Borromean windows of ABCD and its parts, in two-Yukawa wells

Particles move in the three-dimensional continuum at zero total momentum, with H = Σkᵢpᵢ² + gΣxᵢⱼ v(rᵢⱼ), p = −i∇ and v(r) = exp(−2r)/r − exp(−r)/r. Here k = ħ²/2m is 1/10 for A, 1 for B, 1/5 for C and 1 for D, and x is 1 for AB, 0.23 for AC, 0.85 for AD, 0.87 for BC, 1.8 for BD and 0.87 for CD. For ABC, ABD, ACD, BCD and ABCD, numbered as written, bound the critical g above which H has negative spectrum. Which can be bound while none of their parts is?

Bounds are rounded outwards (lower ones down, upper ones up), which can only narrow a proved window. The table's ratios come from the printed bounds, and are also rounded outwards.

Counting nodes at zero energy shows that p² + gv first binds at g₀ ∈ [2.9232, 2.9233]. So a pair binds at g₀(kᵢ + kⱼ)/x, which is in [3.215, 3.216] for AB, [3.812, 3.813] for AC, [3.782, 3.784] for AD, [4.032, 4.033] for BC, [3.248, 3.249] for BD and [4.032, 4.033] for CD.
If the kinetic energy T is at least Σaᵢⱼpᵢⱼ², with each pᵢⱼ conjugate to rᵢⱼ, then H ≥ 0 for g ≤ g₀ min(a/x). The naive shares (kᵢ + kⱼ)/(number of bodies − 1) drop each pair's overall motion, and Hall and Post's (kᵢ + kⱼ)(mᵢ + mⱼ)/Σm do not. Better still, take a simplex with squared edges Dᵢⱼ, put (Dⱼₗ − Dᵢₗ)/2Dᵢⱼ of each spectator's pₗ into pᵢⱼ, match T whenever pᵢ = −pⱼ and the rest vanish, and tune D until a is nearly proportional to x. Shares and their equations are exact rationals, used unrounded, and decimals of a/x are rounded down. In the other direction, a trial state has negative energy above g = ⟨T⟩/⟨−Σxv⟩.

ABC. For AB, AC and BC, the naive a/x = (11/20, 15/23, 20/29) gives 1.607, and Hall and Post's (0.7562, 1.222, 15/29) gives only 1.512. Edges D₁₂ = 53, D₁₃ = 33 and D₂₃ = 61 give p₁₂ = (p₁ − p₂)/2 + (14/53)p₃, p₁₃ = (p₁ − p₃)/2 + (4/33)p₂ and p₂₃ = (p₂ − p₃)/2 − (10/61)p₁. Matching needs
a₁₂ + 0.1435 a₁₃ + 0.4408 a₂₃ ≈ 1.1
0.0556 a₁₂ + a₁₃ + 0.1129 a₂₃ ≈ 0.3
0.5839 a₁₂ + 0.3859 a₁₃ + a₂₃ ≈ 1.2
so T ≈ 0.7754 p₁₂² + 0.1803 p₁₃² + 0.6776 p₂₃². Now a/x ≥ (0.7754, 0.7840, 0.7788), and nothing binds up to 2.266. A Gaussian with ⟨r²⟩ ≈ (8.39, 5.58, 9.70) has ⟨T⟩ ≤ 0.4382 and ⟨Σxv⟩ ≤ −0.1258, so its energy is negative from g = 3.484.

ABD. For AB, AD and BD, the naive a/x = (11/20, 11/17, 5/9) gives 1.607, and Hall and Post's (1.008, 1.186, 5/27) gives only 0.541. Edges D₁₂ = 32, D₁₃ = 35 and D₂₃ = 46 give p₁₂ = (p₁ − p₂)/2 + (11/64)p₃, p₁₃ = (p₁ − p₃)/2 + (1/5)p₂ and p₂₃ = (p₂ − p₃)/2 + (3/92)p₁. Matching needs
a₁₂ + 0.09 a₁₃ + 0.2185 a₂₃ ≈ 1.1
0.1077 a₁₂ + a₁₃ + 0.2837 a₂₃ ≈ 1.1
0.4514 a₁₂ + 0.49 a₁₃ + a₂₃ ≈ 2
so T ≈ 0.7477 p₁₂² + 0.6364 p₁₃² + 1.351 p₂₃². Now a/x ≥ (0.7476, 0.7486, 0.7503), and nothing binds up to 2.185. A Gaussian with ⟨r²⟩ ≈ (7.08, 7.60, 9.81) has ⟨T⟩ ≤ 0.7361 and ⟨Σxv⟩ ≤ −0.2200, so its energy is negative from g = 3.346.

ACD. For AC, AD and CD, the naive a/x = (15/23, 11/17, 20/29) gives 1.891, and Hall and Post's (1.222, 0.8897, 15/29) gives only 1.512. Edges D₁₂ = 33, D₁₃ = 58 and D₂₃ = 63 give p₁₂ = (p₁ − p₂)/2 + (5/66)p₃, p₁₃ = (p₁ − p₃)/2 + (15/58)p₂ and p₂₃ = (p₂ − p₃)/2 + (25/126)p₁. Matching needs
a₁₂ + 0.0583 a₁₃ + 0.0910 a₂₃ ≈ 0.3
0.1800 a₁₂ + a₁₃ + 0.4878 a₂₃ ≈ 1.1
0.3315 a₁₂ + 0.5755 a₁₃ + a₂₃ ≈ 1.2
so T ≈ 0.1925 p₁₂² + 0.7106 p₁₃² + 0.7272 p₂₃². Now a/x ≥ (0.8367, 0.8360, 0.8358), and nothing binds up to 2.443. A Gaussian with ⟨r²⟩ ≈ (5.39, 8.74, 9.50) has ⟨T⟩ ≤ 0.4361 and ⟨Σxv⟩ ≤ −0.1164, so its energy is negative from g = 3.747.

BCD. For BC, BD and CD, the naive a/x = (20/29, 5/9, 20/29) gives 1.624, and Hall and Post's (1.182, 0.3174, 1.182) gives only 0.927. Edges D₁₂ = 25, D₁₃ = 30 and D₂₃ = 25 give p₁₂ = (p₁ − p₂)/2 − (1/10)p₃, p₁₃ = (p₁ − p₃)/2 and p₂₃ = (p₂ − p₃)/2 + (1/10)p₁. Matching needs
a₁₂ + (1/4) a₁₃ + (4/25) a₂₃ = 6/5
(9/25) a₁₂ + a₁₃ + (9/25) a₂₃ = 2
(4/25) a₁₂ + (1/4) a₁₃ + a₂₃ = 6/5
so T = (5/7) p₁₂² + (52/35) p₁₃² + (5/7) p₂₃². Now a/x ≥ (0.8210, 0.8253, 0.8210), and nothing binds up to 2.399. A Gaussian with ⟨r²⟩ ≈ (7.65, 9.02, 7.65) has ⟨T⟩ ≤ 0.7911 and ⟨Σxv⟩ ≤ −0.2156, so its energy is negative from g = 3.670.

ABCD. For AB, AC, AD, BC, BD and CD, the naive a/x = (11/30, 10/23, 0.4313, 0.4597, 10/27, 0.4597) gives 1.071, and Hall and Post's (0.7117, 1.150, 0.8373, 0.4868, 0.1307, 0.4868) gives only 0.382. Edges D₁₂ = 133, D₁₃ = 83, D₁₄ = 144, D₂₃ = 152, D₂₄ = 198 and D₃₄ = 160 give p₁₂ = (p₁ − p₂)/2 + (69/266)p₃ + (27/133)p₄, p₁₃ = (p₁ − p₃)/2 + (19/166)p₂ + (8/83)p₄, p₁₄ = (p₁ − p₄)/2 + (65/288)p₂ + (77/288)p₃, p₂₃ = (p₂ − p₃)/2 − (25/152)p₁ − (1/8)p₄, p₂₄ = (p₂ − p₄)/2 + (1/36)p₁ + (2/99)p₃ and p₃₄ = (p₃ − p₄)/2 + (61/320)p₁ + (23/160)p₂. Matching needs
a₁₂ + 0.1486 a₁₃ + 0.0752 a₁₄ + 0.4415 a₂₃ + 0.2230 a₂₄ + 0.0022 a₃₄ ≈ 1.1
0.0579 a₁₂ + a₁₃ + 0.0541 a₁₄ + 0.1126 a₂₃ + (5.7×10⁻⁵) a₂₄ + 0.0957 a₃₄ ≈ 0.3
0.0882 a₁₂ + 0.1629 a₁₃ + a₁₄ + 0.0016 a₂₃ + 0.2785 a₂₄ + 0.4770 a₃₄ ≈ 1.1
0.5767 a₁₂ + 0.3776 a₁₃ + 0.0017 a₁₄ + a₂₃ + 0.2302 a₂₄ + 0.1269 a₃₄ ≈ 1.2
0.4942 a₁₂ + 0.00033 a₁₃ + 0.5266 a₁₄ + (25/64) a₂₃ + a₂₄ + 0.4144 a₃₄ ≈ 2
0.0032 a₁₂ + 0.3557 a₁₃ + 0.5888 a₁₄ + (9/64) a₂₃ + 0.2706 a₂₄ + a₃₄ ≈ 1.2
so T ≈ 0.5857 p₁₂² + 0.1338 p₁₃² + 0.4938 p₁₄² + 0.5066 p₂₃² + 1.043 p₂₄² + 0.5064 p₃₄². Now a/x ≥ (0.5856, 0.5818, 0.5809, 0.5822, 0.5793, 0.5820), and nothing binds up to 1.693. A Gaussian with ⟨r²⟩ ≈ (7.36, 4.82, 7.81, 8.38, 10.5, 8.68) has ⟨T⟩ ≤ 0.8746 and ⟨Σxv⟩ ≤ −0.3357, so its energy is negative from g = 2.606.

Sums of correlated Gaussians (their number and time in brackets) give upper bounds. The last column is the critical g relative to the g at which one of the cluster's pairs first binds, so it is at most 1.
cluster | critical g ≥ | ≤, small basis | ≤, large basis | ratio
ABC | 2.266 | 2.775 (8, 0.1 s) | 2.735 (32, 1.1 s) | [0.704, 0.851]
ABD | 2.185 | 2.682 (8, 0.1 s) | 2.638 (32, 1.0 s) | [0.679, 0.821]
ACD | 2.443 | 2.989 (8, 0.2 s) | 2.944 (32, 1.0 s) | [0.645, 0.779]
BCD | 2.399 | 2.941 (8, 0.2 s) | 2.887 (32, 1.1 s) | [0.738, 0.889]
ABCD | 1.693 | 2.223 (10, 0.3 s) | 2.183 (48, 3.9 s) | [0.526, 0.680]
ABC is bound with no bound part for 2.735 < g ≤ 3.215. ABD is bound with no bound part for 2.638 < g ≤ 3.215. ACD is bound with no bound part for 2.944 < g ≤ 3.782. BCD is bound with no bound part for 2.887 < g ≤ 3.248. ABCD is bound with no bound part for 2.183 < g ≤ 2.185.